Boundary terms in a cluster bound for the Hubbard model on the zigzag ladder at n = 1

Spin-½ electrons move on an infinite one-dimensional lattice. The bonds are of two types:
  α (first neighbours): j–(j+1), with t = 1
  β (second neighbours): j–(j+2), with t = 0.3
Each site has four bonds.

  H = −Σ_bonds t T_ij + Σ_sites U d_i,

with T_ij = Σ_σ (c†_iσ c_jσ + h.c.), n_i = n_i↑ + n_i↓ and d_i = n_i↑ n_i↓. Here U = 1. There is n = 1 electron per site, and e is the ground-state energy per site.

Take 4 consecutive sites, numbered 1 to 4. Which equalities between the means of equivalent operators raise its lower bound on e most, starting from equal weights?

Bounds are rounded outwards (lower ones down, upper ones up). Gaps and percentages come from the printed numbers.

Averaging a ground state over the lattice's symmetries keeps its energy and gives equivalent terms equal means. So if a cluster operator h has the same total coefficient, for each type of term, as one cell of H − μ Σ n_i, then e − μ = ⟨h⟩, which is at least the lowest level λ of h over all sectors of particle number and Sᶻ. Each bound has its own best μ, and a cluster's means refer to a mixture of the lowest states of h with the right density. The cluster has the bonds α 12 23 34, β 13 24. Equal weights give
  h = −(1/3)(T_12 + T_23 + T_34) − 0.15(T_13 + T_24) + 0.25(d_1 + d_2 + d_3 + d_4) − μ[0.25(n_1 + n_2 + n_3 + n_4)],
and e ≥ −1.2799 at μ ≈ 0.20. The largest sector has 36 states. Some of the means that should agree are (uncertified)
  d_1 0.276, d_2 0.161;
  T_12 1.694, T_23 0.974;
  n_1 1.129, n_2 0.871.

Upper bounds come from trial states. Uncorrelated sites, filled at random so as to minimize just the on-site terms, have energy 0. A Hartree–Fock state with no appreciable local spins and about equal densities on all sites gives e ≤ −1.0232. Matrix-product states of bond dimension 16, 40 and 100 give e ≤ −1.0346, −1.0396 and −1.0405. A gap is the distance from a lower bound to −1.0405, relative to the energy 1.0405 gained over the uncorrelated sites.

If operators F and G are equivalent in the lattice, a multiple of F − G may be added to h, and the best one forces ⟨F⟩ = ⟨G⟩. Below, operators are averaged over the permutations generated by (1 4)(2 3). We write X_ij = Σ_σ (c†_iσ c_jσ + h.c.) n_i,−σ, Y_ij = Σ_σ (c†_iσ c_jσ + h.c.)(n_i,−σ − n_j,−σ)² and R_kij = c†_k↑ c†_k↓ (c_i↓ c_j↑ + c_j↓ c_i↑) + h.c. For the five types of operator whose means disagree most, among simple ones on up to three orbitals, imposing just the most violated relation gives
  Y_12 − Y_23, with mean 0.884: e ≥ −1.2342;
  T_12 − T_23, with mean 0.720: e ≥ −1.2384;
  X_12 − X_23, with mean 0.560: e ≥ −1.1921;
  n_2 T_34 − n_1 T_23, with mean 0.404: e ≥ −1.2725;
  n_1 − n_2, with mean 0.258: e ≥ −1.2608.
Each step below makes such trials and keeps the best, reoptimizing all coefficients.
step | F | G | ⟨F⟩, ⟨G⟩ before | both after | lower bound | its rise as a share of the starting gap
1 | X_12 | X_23 | 0.984, 0.424 | 0.701 | −1.1921 | 37%
2 | n_1 d_2 | n_2 d_1 | 0.126, 0.073 | 0.118 | −1.1859 | 2.6%
3 | n_1 | n_2 | 1.047, 0.953 | 1.000 | −1.1822 | 1.5%
4 | n_1 d_3 | n_2 d_4 | 0.210, 0.196 | 0.208 | −1.1809 | 0.5%
5 | R_234 | R_123 | 0.002, −0.006 | 0.000 | −1.1809 | 0%

At step 2 the largest mismatch, 0.069 between d_2 T_34 and d_1 T_23, would have gained 0.0013, against 0.0062 for the one kept. Steps 1, 2, 4 and 5 bring in operators that h did not contain. Rounded to three decimals, the final certificate, at μ = 0.953, adds to h
  0.333(X_12 − X_23) + 0.219(n_1 d_2 − n_2 d_1) + 0.102(n_1 − n_2) + 0.159(n_1 d_3 − n_2 d_4) + 0.017(R_234 − R_123).
With 0, 1, 2, … electrons the lowest levels are about 0.00, −0.94, −1.95, −2.128, −2.134, −2.02, −1.94, −1.72, −0.91. The proved minimum gives e ≥ −2.1339 + 0.953 = −1.1809.

Optimizing the weights of H's terms imposes 3 relations and gives −1.1813. Whole families, with S_i the spin at i, P_ij = c†_i↑ c†_i↓ c_j↓ c_j↑ + h.c. and S_ij = ½ c†_i σ c_j + h.c. (σ being the Pauli matrices), add to that:
family | more relations | lower bound | share of that gap closed
+ X_ij | 3 | −1.1809 | 0.3%
+ n_i d_j | 3 | −1.1809 | 0.3%
+ R_kij | 1 | −1.1809 | 0.3%
+ d_i d_j | 1 | −1.1811 | 0.1%
+ n_k T_ij | 1 | −1.1811 | 0.1%
+ the families on up to two orbitals together | 11 | −1.1809 | 0.3%
+ the families on up to three orbitals together | 17 | −1.1809 | 0.3%
The single families' largest mismatches at the optimized weights are X_12 0.706 against X_21 0.690; n_1 d_2 0.115 against n_2 d_3 0.109; R_123 0.021 against R_234 −0.006; d_1 d_2 0.010 against d_2 d_3 0.008; n_1 T_23 1.390 against n_2 T_34 1.387.
The families d_k T_ij, S_i·S_j, P_ij, n_i n_j, n_k S_i·S_j, S_k·S_ij, d_k S_i·S_j and Y_ij, with eight relations in all, gain next to nothing alone and have no row. The last row took <0.1 s from a warm start, and the five chosen relations reach 100% of its gain over their starting point.

The gap 0.1404 of the best bound splits among the terms of H by the difference of their uncertified means:
term | coefficient per site | mean in the bound | in the best trial state | part of the gap
d_i | 1 | 0.2167 | 0.2146 | −0.002
T_ij on α bonds | −1 | 1.3976 | 1.2542 | 0.143
T_ij on β bonds | −0.3 | 0.0000 | 0.0030 | −0.001

Result: −1.1809 ≤ e ≤ −1.0405, a gap of 13%. The lower bound comes from step 5, as worked above. The best mean-field energy found, −1.0232, is too high by 0.0173 to 0.1577.